Torsional levels of pyridine-2-thiol

Let φ be the N–C–S–H dihedral angle of pyridine-2-thiol (SMILES Sc1ccccn1). In cm⁻¹, on 2π-periodic functions,

H = −F d²/dφ² + V, F = 9.67, V = 877 − 238 cos φ − 641 cos 2φ + 8 cos 3φ − 6 cos 4φ.

V was fitted to MP2/def2-TZVP energies along a relaxed scan (rms error 5 cm⁻¹), and F to the inverse reduced moment of inertia; the rounded numbers define H. Let E₀ < E₁ < … be the levels whose states are even in φ. Bound the ground level E₀ and the spacings above it, and find what they prove about the shape of pyridine-2-thiol. All claims are about this model, not about experiment.

Bounds, including derived ones, the tabulated min U and any figure marked "at least", are rounded outwards (lower ones down, upper ones up). Percentages come from the printed numbers.

Between 0° and 180°, V peaks at 96° (1525.9). The well at 0° has V = 0.00 and V″ = 2826.0, so its harmonic quantum is √(2·9.67·2826.0) = 233.78 and its harmonic ground level 116.89. The well at 180° has V = 460.00 and V″ = 2494.0, so its harmonic quantum is √(2·9.67·2494.0) = 219.62 and its harmonic ground level 569.81.

For any S(φ), Barta's inequality with exp S gives E₀ ≥ min U, where U = V − 9.67(S″ + S′²). A cosine series S makes U a polynomial in cos φ, whose minimum is checked by Sturm's theorem.

S = 11.8203 cos φ gives U ≈ 201.456 − 123.698 cos φ + 34.544 cos 2φ + 8.000 cos 3φ − 6.000 cos 4φ, with the minima 114.302 at 0° and 114.306 at 43°.

S = 11.71492 cos φ + 0.02935 cos 2φ gives a U with the minima 114.41853 at 0°, 114.41850 at 20° and 348 at 180°.

S = 12.058351 cos φ − 0.1086207 cos 2φ + 0.02324127 cos 3φ gives a U with the minima 114.425465 at 9° and 114.425466 at 28°.

cosines in S | best min U found | distance to the upper bound 114.425549, relative to the zero-point energy 114 | time
1 | 114.30 | 0.11% | 90 ms
2 | 114.4185 | 0.0062% | 100 ms
3 | 114.425465 | 7.4×10⁻⁵% | 200 ms

Excited levels need another argument. Keep cos mφ for m ≤ M. Within the omitted waves H ≥ 9.67m², and only the first 4 of them couple back, so a finite matrix bounds every level from below. That floor passes E₂ only from m ≈ √(566.8/9.67) = 7.7. The upper ends are Ritz values, and the results after this table use M = 24. Rows that would repeat the one above are left out.

M | E₀ | E₂ | time
4 | [−10, 152] | [284, 902] | 8 ms
8 | [113.6, 115.1] | [565.9, 573.6] | 7 ms
12 | [114.4250, 114.4267] | [566.78876, 566.78967] | 9 ms
16 | [114.425548, 114.425549] | [566.789183, 566.789184] | 10 ms

In this table Barta's bound with 3 cosines is passed at M = 16. The lowest harmonic level, 116.89, is too high by at least 2.4.

With E₁ in [551.3339, 551.3340], the spacing E₁ − E₀ is 436.90 to 436.91. The same truncation works in the other sector, where the bounds are subtracted before rounding. Among sin mφ, the lowest level is 223.73 to 223.74 above E₀. E₀ is about 1411.5 below the lowest peak, at 96°.

Which levels belong to the well at 180°? A Ritz vector's residual, over the certified distance to the neighbouring levels, bounds the error in any probability (Davis–Kahan), here by 3×10⁻⁶. The weights from 96° to 180°, with its symmetric images, are:

level | energy | weight
E₀ | [114.425548, 114.425549] | ≤ 0.001
E₁ | [551.3339, 551.3340] | ≤ 0.001
E₂ | [566.789183, 566.789184] | ≥ 0.999

So E₂ is the first of these levels to lie mostly in that range, and it is below the well's rim, 1525.9. That conformer of pyridine-2-thiol is 452.36 to 452.37 cm⁻¹ above the ground level. Against the well at 0°, the minima alone would say 460.00, and the harmonic levels 452.92.

Gaps and ratios use the printed bounds unless stated. Intermediate decimals and uncertified values are each rounded from full precision.